Error bounds on the dipole moment μ_z of BAs

BAs has a bond of 1.76 Å, with z pointing from B to As. Ĥ is the Coulomb Hamiltonian of 8 electrons (30 more are frozen) in 8 orbitals: 8σ² 9σ² 4π⁴ of Hartree–Fock (RHF) in cc-pVTZ, and the 4 virtual combinations closest to the STO-3G space. Its rounded integrals define a finite-basis problem, not the continuum one. Energies are in mEh, with totals counted from E(RHF) = −2258.742 Eh. The Fock levels are 8σ −807 (66% on As), 9σ −470 (61% on As), 4π −330 (61% on As), 10σ −14 (74% on B), 5π 167 (61% on B) and 11σ 582 (53% on B). Percentages are uncertified weights of orbitals on atoms and, below, of vectors in excitations i → a of the RHF determinant (only the largest are listed).

ψ is the lowest of 492 ¹A₁ states (in C₂v), and A is the dipole moment μ_z, Σqz over all charges q, about the centre of nuclear charge (in D). Operators are projected on these states. Atomic orbitals are the valence STO-3G functions, projected on the active orbitals and Löwdin-orthogonalized. Enclose ⟨A⟩ in ψ from the means E, a and standard deviations σ, Δ of Ĥ, A in trial states φ: the normalized Møller–Plesset wavefunctions through a given order. A sharp floor under the second level may be used. Bounds are rounded outwards. Widths are taken from the printed bounds; other table entries, intermediate steps and diagnostics use unrounded values.

As an exception, ratios quoted in the text come from the printed numbers. Bounds on sin θ are rounded up, and the worst-case cos θ down.

The one-electron matrix of A has the rounded eigenvalues −4.41, −0.79 (×2), 1.08, 5.51, 7.18 (×2), 9.94, and the frozen electrons add −16.43. Filling the unrounded ones from either end with 4 pairs gives A₋ = −26.3 ≤ A ≤ A₊ = 43.2. Shell by shell, RHF gives −16.427 (frozen electrons) + 2×1.863 (8σ) + 2×0.993 (9σ) + 4×2.362 (4π) ≈ −1.27. The determinant's Δ² = 4×3.90² (4π → 5π) + 2×4.58² (9σ → 10σ) + 2×1.59² (9σ → 11σ) + … ≈ 10.4², and its σ² = 339² is 34% 4π² → 5π², 24% 9σ 4π → 10σ 5π and 8.5% 8σ 4π → 5π 11σ. The second ¹A₁ level (81% 4π² → 10σ²), rounded down, is β = 44. A verified Cholesky factorization of Ĥ − β plus a rank-one term proves that only ψ lies below it (this step needs the whole matrix, and is not timed below).

Write ψ = φ cos θ + χ sin θ, with χ ⊥ φ. Any admixture of levels above β adds to the spread of φ's energy, so (Temple, Eckart) tan θ ≤ σ/(β − E), which for order 2 is 166.1/(44 + 104.8): at worst, sin θ = 0.745 and cos θ = 0.6670. If B ⪰ 0 has mean b in φ, Cauchy–Schwarz gives ⟨B⟩ ≥ ⟨ψ|B|φ⟩²/b ≥ (b cos θ − Δ sin θ)²/b for a positive bracket (Weinhold). Here a = 0.01 and Δ = 7.729. For B = A + 26.3 the bracket is 26.31×0.6670 − 7.729×0.745 = 11.79, so ⟨A⟩ ≥ −26.3 + 11.79²/26.31 ≈ −21.1. For B = 43.2 − A the bracket is 43.19×0.6670 − 7.729×0.745 = 23.05, so ⟨A⟩ ≤ 43.2 − 23.05²/43.19 ≈ 30.9.

The same steps for each trial state, with the milliseconds taken to find it, give:
φ | dimension | ms | E | σ | a | Δ | sin θ ≤ | lower | upper
RHF | 1 | <0.1 | 0.0 | 339 | −1.27 | 10.4 | 0.992 | A₋ | A₊
order 1 | 51 | 0.2 | −90.9 | 200 | −0.94 | 7.79 | 0.829 | −24.0 | 35.7
order 2 | 333 | 0.3 | −104.8 | 166 | 0.01 | 7.73 | 0.745 | −21.1 | 30.9
order 3 | 485 | 0.4 | −107.1 | 180 | −0.45 | 7.39 | 0.766 | −21.7 | 31.8
order 4 | 492 | 0.5 | −105.9 | 210 | 0.25 | 7.62 | 0.815 | −23.2 | 35.1
order 6 | 492 | 0.7 | −98.1 | 289 | 0.47 | 7.77 | 0.898 | −25.5 | 40.0
order 8 | 492 | 0.8 | −82.5 | 393 | 0.72 | 8.12 | 0.952 | A₋ | 42.6

Order 3 has a lower energy than order 2 but a weaker bound on θ. Every interval contains the RHF value, −1.27, so the direction of the correlation shift is not decided. The sign of ⟨A⟩ is left open. The width at order 2 is 39 times 1.33, the distance from RHF's −1.27 to the uncertified true 0.06.

Diagonalization (uncertified) gives E₀ = −118.11 and ⟨A⟩ = 0.065, and locates the slack. For some of the trial states, the table compares the bound on sin θ that an exact E₀ would allow with the true value, and then shows what the error χ is made of and how much it changes ⟨A⟩:
φ | E − E₀ | Eckart's √((E − E₀)/(β − E₀)) | true sin θ | χ | unsigned cosine of χ and (A − a)φ | linear term, sin 2θ ⟨χ, Aφ⟩ | ⟨A⟩ − a
order 2 | 13 | 0.29 | 0.13 | 62% doubles | 0.027 | −0.055 | 0.051

At order 2, the bound on sin θ is 5.7 times the truth: it allows for an error only 162 above E₀, while the root-mean-square excitation is 1240. For order 2, (A − a)φ is 80% singles and χ mainly doubles, and taking the two as parallel overstates the linear term 37-fold.

With order 2's sin θ ≤ 0.745, other observables are bounded too:
observable | range | RHF | a | Δ | lower | upper
mean square charge of B, (n − 3)², where n counts the electrons in its valence atomic orbitals | [0, 25] | 1.5 | 0.9 | 1.38 | A₋ | 15.6
electron repulsion, Σ1/r_ij over pairs of the 8 active electrons (in Eh) | [8.31, 13.85] | 9.17 | 9.03 | 0.471 | 8.33 | 12.15

Varying B–As, with new orbitals, order 2 gives:
B–As | β − E | σ | sin θ ≤ | range | a | Δ | lower | upper
1.50 Å | 167 | 114 | 0.563 | [−24.7, 37.7] | −0.5 | 7.21 | −14.2 | 17.9
1.76 Å | 149 | 166 | 0.745 | [−26.3, 43.2] | 0.01 | 7.73 | −21.1 | 30.9
2.10 Å | 51 | 221 | 0.975 | [−29.5, 50.5] | 0.4 | 8.41 | A₋ | 50.4
2.40 Å | 4 | 237 | 1.00 | [−33, 57.2] | 0.1 | 8.91 | A₋ | A₊
2.80 Å | −21 | 278 | no bound | – | – | – | – | –